Moment bounds for a linear bridge between formally t₂g² and t₂g⁵ ions

The cluster has eight orbitals and 11 electrons, with model parameters in eV:
- ion A: orbitals xz, yz and xy at ε = 0, with xy raised by 1; U = 3, J = 0.5
- ligand L: orbitals x and y at ε = 0; no interaction
- ion B: orbitals xz, yz and xy at ε = −7.5, with xy raised by 1; U = 3, J = 0.5
Each atom has Σ εᵢnᵢ + U Σ nᵢ↑nᵢ↓, plus Kanamori's (U − 5J/2)nᵢnⱼ − 2J Sᵢ·Sⱼ + J(c†ᵢ↑c†ᵢ↓cⱼ↓cⱼ↑ + h.c.) for each pair of its orbitals. The hopping −t Σσ (c†ᵢσ cⱼσ + h.c.) has t = 0.5 for A(xz)–L(x), A(yz)–L(y), B(xz)–L(x) and B(yz)–L(y).

E(S) is this finite model's lowest energy with total spin S, measured from −15 eV, the rounded minimum without hopping. Do high-degree operators on single atoms or bilinears between atoms give the better lower bound?

Bounds are rounded outwards (lower ones down, upper ones up). Gaps and percentages come from the printed numbers, and those marked ≤ are rounded up.

Writing n(s) for n electrons with spin s, the interacting atoms have these lowest energies at and near their fillings:
- A: 1(1/2) at 0; 2(0) at 2.5; 2(1) at 1.5; 3(1/2) at 6.382; 3(3/2) at 5.5
- B: 4(0) at −17.186; 4(1) at −17.5; 5(1/2) at −16.5; 6(0) at −13

Without hopping, a lowest state has 2(1) on A, 4(0) on L and 5(1/2) on B, at 1.5 − 16.5. With it, numerical eigenvectors give E(1/2) ≤ −0.10064, E(3/2) ≤ −0.10083 and E(5/2) ≤ 2.7277. For certified lower bounds we minimize ⟨H⟩ over symmetric moments that make ⟨X†Y⟩ positive semidefinite for X and Y in one list for the whole cluster, in a state annihilated by Σnᵢ − 11, by the total Sᶻ − S and S⁺, and by operators that lead to an impossible sector. The list always has 1, c, c† and the bilinears within each atom.

One route adds the bilinears between atoms, which gives the D, Q and G conditions. The other makes each interacting atom's density matrix positive, and adds the spin-½ parts of its cubic operators c†cc and quintic ones c†c†ccc, with adjoints, in which just one orbital, a hopping one, appears an odd number of times. For example, with A's orbitals numbered in order, the commutator of c₁↑ with that atom's energy is 3n₁↓c₁↑ + 1.5n₂↑c₁↑ + 2n₂↓c₁↑ − 0.5S⁻₂c₁↓ + 0.5c†₁↓c₂↓c₂↑ + 1.5n₃↑c₁↑ + 2n₃↓c₁↑ − 0.5S⁻₃c₁↓ + 0.5c†₁↓c₃↓c₃↑. Spin dressing adds Sᶻc↑ + S⁻c↓, with an ion's spin and another atom's hopping electron.

constraints | moments for each S | seconds | E(1/2) ≥ | E(3/2) ≥ | gap/|E(1/2)|
atomic density matrices | 232, 232 | 0.5 | −0.1539 | −0.10113 | 53%
those + cubic | 386, 386 | 0.9 | −0.1170 | −0.10085 | 16%
those + cubic + quintic | 1792, 1792 | 19 | −0.1170 | −0.10085 | 16%
DQG | 366, 366 | 0.9 | −0.10081 | −0.10085 | 0.17%
DQG + atomic density matrices | 442, 442 | 2.0 | −0.10073 | −0.10084 | 0.089%
both routes | 1946, 1946 | 25 | −0.10067 | −0.10084 | ≤0.03%
both + spin dressing | 2312, 2312 | 50 | −0.10067 | −0.10084 | ≤0.03%

For the doublet, which hopping takes down to −0.101 eV, DQG ends within 0.17 meV, while the atomic route leaves 16.36 meV. These are some uncertified optimal moments for S = 1/2, each rounded on its own, where a hop is Σσ (c†c + h.c.).

mean of | first row | with cubic | DQG | last row | trial state, symmetrized
electrons in A(xz) | 1.000 | 1.007 | 1.010 | 1.010 | 1.010
electrons in A(xy) | 0.000 | 0.0001 | 0.0003 | 0.0002 | 0.0002
electrons in L(x) | 1.976 | 1.986 | 1.990 | 1.990 | 1.990
electrons in B(xz) | 1.994 | 1.999 | 2.000 | 2.000 | 2.000
electrons in B(xy) | 1.059 | 1.015 | 1.000 | 1.000 | 1.000
spin squared on A | 2.000 | 1.981 | 1.975 | 1.975 | 1.975
spin squared on B | 0.715 | 0.740 | 0.750 | 0.750 | 0.750
hop A(xz)–L(x) | 0.308 | 0.236 | 0.199 | 0.199 | 0.199
hop L(x)–B(xz) | 0.024 | 0.005 | 0.002 | 0.002 | 0.002
spin product of A and B | −0.986 | −0.978 | −0.990 | −0.990 | −0.990

Scaling every hopping changes the comparison as follows.

S | factor | E(S) ≤ | with cubic | gap | DQG | gap
1/2 | 0.25 | −0.006294 | −0.00705 | 12% | −0.006300 | ≤0.10%
1/2 | 0.5 | −0.025176 | −0.0285 | 13% | −0.025199 | 0.091%
1/2 | 2 | −0.4012 | −0.515 | 28% | −0.4027 | 0.37%
1/2 | 4 | −3.2220 | −3.372 | 4.7% | −3.2347 | 0.39%
3/2 | 0.25 | −0.006295 | −0.006296 | ≤0.02% | −0.006296 | ≤0.02%
3/2 | 0.5 | −0.025188 | −0.025189 | ≤0.01% | −0.025189 | ≤0.01%
3/2 | 2 | −0.40390 | −0.40404 | 0.035% | −0.40392 | ≤0.01%
3/2 | 4 | −1.8303 | −2.062 | 13% | −1.8356 | 0.29%